The Neumann gap of a polyomino of 18 squares

· · · · · · A · ·
· · · · · B C D E
· F G H · I J · ·
K L M N O P · · ·
· · Q · R · · · ·

With ∂ψ/∂n = 0 on the boundary of these 18 unit squares, the continuum −∇² has λ₁ = 0. Bound λ₂. How good are the upper bounds from its area and moments?

Bounds are rounded outwards (lower ones down, upper ones up). Widths and ratios come from the printed bounds.

Let m be the mean of ψ on a square. Over adjacent pairs, Σ(m − m′)² ≤ ∫|∇ψ|², and the variance within the squares is at most ∫|∇ψ|²/π². Adding the variances between and within them gives 1/λ₂ ≤ 1/a + 1/π², where a is the gap of the squares' graph Laplacian.

Dropping CJ, FL and GM leaves a tree. Join every pair of squares by its path. By Cauchy–Schwarz, 18/a is at most the largest total length of the paths through one link.

link | smaller side | sizes | each side's summed distances to it | total length
OP | ABCDEIJP | 8, 10 | 21, 23 | 8×10 + 10×21 + 8×23 = 474
IP | ABCDEIJ | 7, 11 | 14, 33 | 7×11 + 11×14 + 7×33 = 462
NO | FGHKLMNQ | 8, 10 | 14, 30 | 8×10 + 10×14 + 8×30 = 460
BI | ABCDE | 5, 13 | 8, 45 | 5×13 + 13×8 + 5×45 = 394
BC | ACDE | 4, 14 | 4, 58 | 4×14 + 14×4 + 4×58 = 344
MN | KLMQ | 4, 14 | 4, 46 | 4×14 + 14×4 + 4×46 = 296
HN | FGH | 3, 15 | 3, 48 | 3×15 + 15×3 + 3×48 = 234
CD | DE | 2, 16 | 1, 73 | 2×16 + 16×1 + 2×73 = 194
GH | FG | 2, 16 | 1, 63 | 2×16 + 16×1 + 2×63 = 174
LM | KL | 2, 16 | 1, 61 | 2×16 + 16×1 + 2×61 = 170
DE | E | 1, 17 | 0, 89 | 17 + 89 = 106
FG | F | 1, 17 | 0, 79 | 17 + 79 = 96
KL | K | 1, 17 | 0, 77 | 17 + 77 = 94
AC | A | 1, 17 | 0, 75 | 17 + 75 = 92
MQ | Q | 1, 17 | 0, 63 | 17 + 63 = 80
IJ | J | 1, 17 | 0, 57 | 17 + 57 = 74
OR | R | 1, 17 | 0, 51 | 17 + 51 = 68

So a ≥ 3/79 and λ₂ ≥ 0.0378. The full Laplacian has the diagonal (1, 2, 4, 2, 1, 2, 3, 2, 3, 2, 1, 3, 4, 3, 3, 2, 1, 1). With 0.0615 taken off it, the pivots are 0.939, 1.94, 2.36, 1.51, 0.278, 1.94, 2.42, 1.53, 2.20, 0.190, 0.939, 1.22, 2.09, 1.31, 2.17, −1.18, 0.032, 0.0021. Only P's is negative, so a > 0.0615 and λ₂ ≥ 0.0611. From above, try a bilinear ψ with these corner values:

  ·   ·   ·   ·   ·   ·  21  21   ·   ·
  ·   ·   ·   ·   ·  17  19  21  23  24
  · −19 −18 −15 −13  15  16  19  23  24
−21 −20 −18 −14  −9   6  12  16   ·   ·
−21 −20 −18 −15  −5   1   6   ·   ·   ·
  ·   · −17 −17  −2  −3   ·   ·   ·   ·

Summed from A to R, ∫|∇ψ|² = (16 + 52 + 76 + 64 + 6 + 16 + 76 + 120 + 352 + 148 + 6 + 24 + 76 + 376 + 744 + 364 + 24 + 88)/6 = 438, ∫ψ² = (15136 + 10126 + 12694 + 16672 + 19884 + 12664 + 9544 + 5910 + 5572 + 9004 + 15132 + 13008 + 9544 + 4342 + 462 + 1588 + 10110 + 214)/36 = 28601/6 and ∫ψ = 1/4. Without its mean, ψ gives λ₂ ≤ 0.0919. On triangles of diameter h, Crouzeix–Raviart elements with Liu's correction, and conforming linear ones, give these lower and upper bounds:

h | edges | lower | upper | width/upper | time
1 | 124 | 0.0691 | 0.0946 | 27% | 7 ms
1/2 | 464 | 0.0755 | 0.0858 | 12% | 10 ms
1/4 | 1792 | 0.0784 | 0.0826 | 5.1% | 30 ms
1/8 | 7040 | 0.0796 | 0.0813 | 2.1% | 0.2 s (also bounding λ₃ to λ₆)

From the picture's lower left corner, the centroid is (79/18, 41/18), the variances of x and y are 1607/324 and 407/324, and their covariance is 239/162. So 3x + y, less its mean, gives λ₂ ≤ 0.183, which is 2.3 times the table's 0.0813. The disc of equal area (Szegő–Weinberger) gives 1.8412²π/18 ≤ 0.592, or 7.3 times.